³⁴P in the s1/2–d3/2–f7/2 shell model with a Gaussian force, spin 2

³⁴P is modelled as one proton and five neutrons outside an inert ²⁸Si core, in the finite basis of the orbits 1s1/2, 0d3/2 and 0f7/2 at ε = 0, 1.3 and 3.6 MeV. They interact only through the force v exp(−r₁₂²/(0.8 b)²), for oscillator orbitals of length b, with v = −48, −32, 16 and 80 MeV in triplet-even, singlet-even, triplet-odd and singlet-odd states. Bound E, the lowest of the 337 levels with spin I = 2 and either parity.

Bounds are rounded outwards (lower ones down, upper ones up). Gaps come from the printed numbers, and each set of other percentages is rounded to sum to 100%, counting any unlisted rest.

Some diagonal elements of the interaction V, in MeV:
d3/2–d3/2, J = 0…3: −0.90, −0.33, −0.14, −1.68
d3/2–f7/2, J = 2…5: −2.42, −1.13, −0.31, −1.64 (T = 0) and 0.52, 0.05, 0.17, −0.90 (T = 1)
f7/2–f7/2, J = 0…7: −1.26, 0.46, −0.26, −0.19, −0.09, −0.57, −0.02, −1.86
Between J = 0 pairs in s1/2, d3/2, f7/2, V ≈ [−1.65, −0.49, −0.64; −0.49, −0.90, −1.48; −0.64, −1.48, −1.26].

Average over all determinants of protons (s1/2)¹, neutrons (s1/2)² (d3/2)³. Pair counts times means of the unrounded V, isospin 0 then 1, are 1.5·(−2.4696) + 1.5·(−1.6464) for s1/2–s1/2, 1.5·(−1.1313) + 7.5·(−0.0886) for s1/2–d3/2 and 3·(−0.2658) for d3/2–d3/2. With Σε = 3.9, this centroid, taken without regard to spin, is −5.43.

H is the sum over 15 pairs of V + (ε₁ + ε₂)/5, whose lowest eigenvalues, with their (J, T), are at least −2.965 (1⁺, 0), −2.420 (0⁺, 1), −2.230 (1⁺, 0) and −1.436 (2⁻, 0). So E ≥ 15·(−2.965) ≥ −44.48. By Yang's bound one pair state holds at most 6·24/(2·28) = 18/7 pairs, so filling the multiplets gives E ≥ (54/7)·(−2.965) + (51/7)·(−2.420) ≥ −40.51.

Minimizing ⟨H⟩ over two-body density matrices that obey necessary conditions gives a lower bound. Coupled to good angular momentum, the matrix has 47 entries, with ⟨I²⟩ = 6 (which fixes the spin only on average) and ⟨T²⟩ ≥ 6. D, Q and G require ⟨O†O⟩ ≥ 0 for O = aa, a†a† and a†a, and T1 and T2 require ⟨O†O + OO†⟩ ≥ 0 for a†a†a† and a†a†a, in blocks labelled by the rank, parity and isospin of O. Where a row's optimum clearly violates a block not yet imposed, one is named. The last row gives up isospin averaging, to fix exactly Z = 1 valence proton.
conditions | blocks, largest size | E ≥ | gap | violated eigenvalue | time
D | 18, 4 | −31.87 | 772% | G(1⁺, 0): −3.4 | 20 ms
DQ | 36, 4 | −29.62 | 705% | G(1⁺, 0): −2.0 | 30 ms
DG | 42, 5 | −10.41 | 135% | Q(2⁺, 0): −0.030 | 50 ms
DQG | 60, 5 | −10.35 | 133% | T2(3/2⁺, 1/2): −0.22 | 60 ms
+T1 | 93, 13 | −9.94 | 121% | T2(3/2⁺, 1/2): −0.18 | 0.1 s
+T2 | 132, 38 | −8.89 | 90% | – | 0.5 s
+sharp Z | 144, 76 | −6.68 | 24% | – | 7 s
From above, diagonalization in the better parity sector (1,234 states, 40 ms) gives −5.86. So −6.68 ≤ E ≤ −5.86 MeV, with the lower bound from the +sharp Z row, whose own certificate isn't printed. Gaps to that upper bound are shares of 3.37 MeV, the depth of V's lowest eigenvalue.

In the trial state, the DQG certificate's squares make up its gap of 4.49 MeV (G 74%, D 16%, Q 10%). Of its 24 G blocks, these matter most. Listed, from unrounded values, are the lowest eigenvalue at the DQ optimum, the MeV lost if the block is dropped, its squares' value in the trial state, and the main transitions in its leading square.
block | eigenvalue | loss | value | transitions
(1⁺, 0) | −1.99 | 3.4 | 1.72 | 45% f7/2→f7/2, 30% d3/2→d3/2, 15% d3/2→s1/2
(3⁻, 0) | −0.40 | 0.34 | 0.22 | 83% f7/2→s1/2, 10% f7/2→d3/2, 5% s1/2→f7/2
(2⁻, 0) | −0.32 | 0.27 | 0.12 | 92% f7/2→d3/2, 8% d3/2→f7/2
(3⁺, 0) | −0.79 | 0.23 | 0.02 | 100% f7/2→f7/2
(2⁺, 0) | −1.28 | 0.12 | 0.17 | 77% d3/2→s1/2, 18% s1/2→d3/2, 5% d3/2→d3/2
(1⁺, 1) | −0.45 | 0.025 | 0.85 | 53% s1/2→s1/2, 42% f7/2→f7/2, 4% d3/2→d3/2
(0⁺, 1) | −0.09 | 0.019 | 0.20 | 89% s1/2→s1/2, 11% d3/2→d3/2

The orbits' occupations (uncertified), and the number of pairs in the fullest J = 0 isotriplet:
optimum | s1/2 | d3/2 | f7/2 | pairs
DQ | 2.68 | 1.80 | 1.51 | 11.13
DQG | 2.69 | 2.63 | 0.69 | 2.23
+T1 | 2.74 | 2.47 | 0.80 | 2.24
+T2 | 3.02 | 2.36 | 0.63 | 2.16
diagonalization | 2.95 | 2.87 | 0.18 | 1.47

The lowest level of each of these spins, with the same H, has these two lower bounds and upper bound:
I | DQG | +T2, proton number fixed exactly | E ≤
0 | −10.51 | −6.60 | −2.69
1 | −10.47 | −6.78 | −6.34
2 | −10.35 | −6.68 | −5.86
3 | −10.13 | −6.39 | −4.06
4 | −9.75 | −5.90 | −4.50
5 | −9.24 | −5.24 | −4.05
6 | −8.60 | −4.42 | −3.67
These figures can't order I = 0, 2 or 3 against I = 1. Above the I = 1 level, I = 4 lies at 0.44 to 2.28, I = 5 lies at 1.10 to 2.73 and I = 6 lies at 1.92 to 3.11 MeV. A mixture of the I = 1 and 6 trial states has the same ⟨I²⟩ as I = 2 and an energy of at most −6.07, so no further positivity condition could lift that spin's bound above that energy.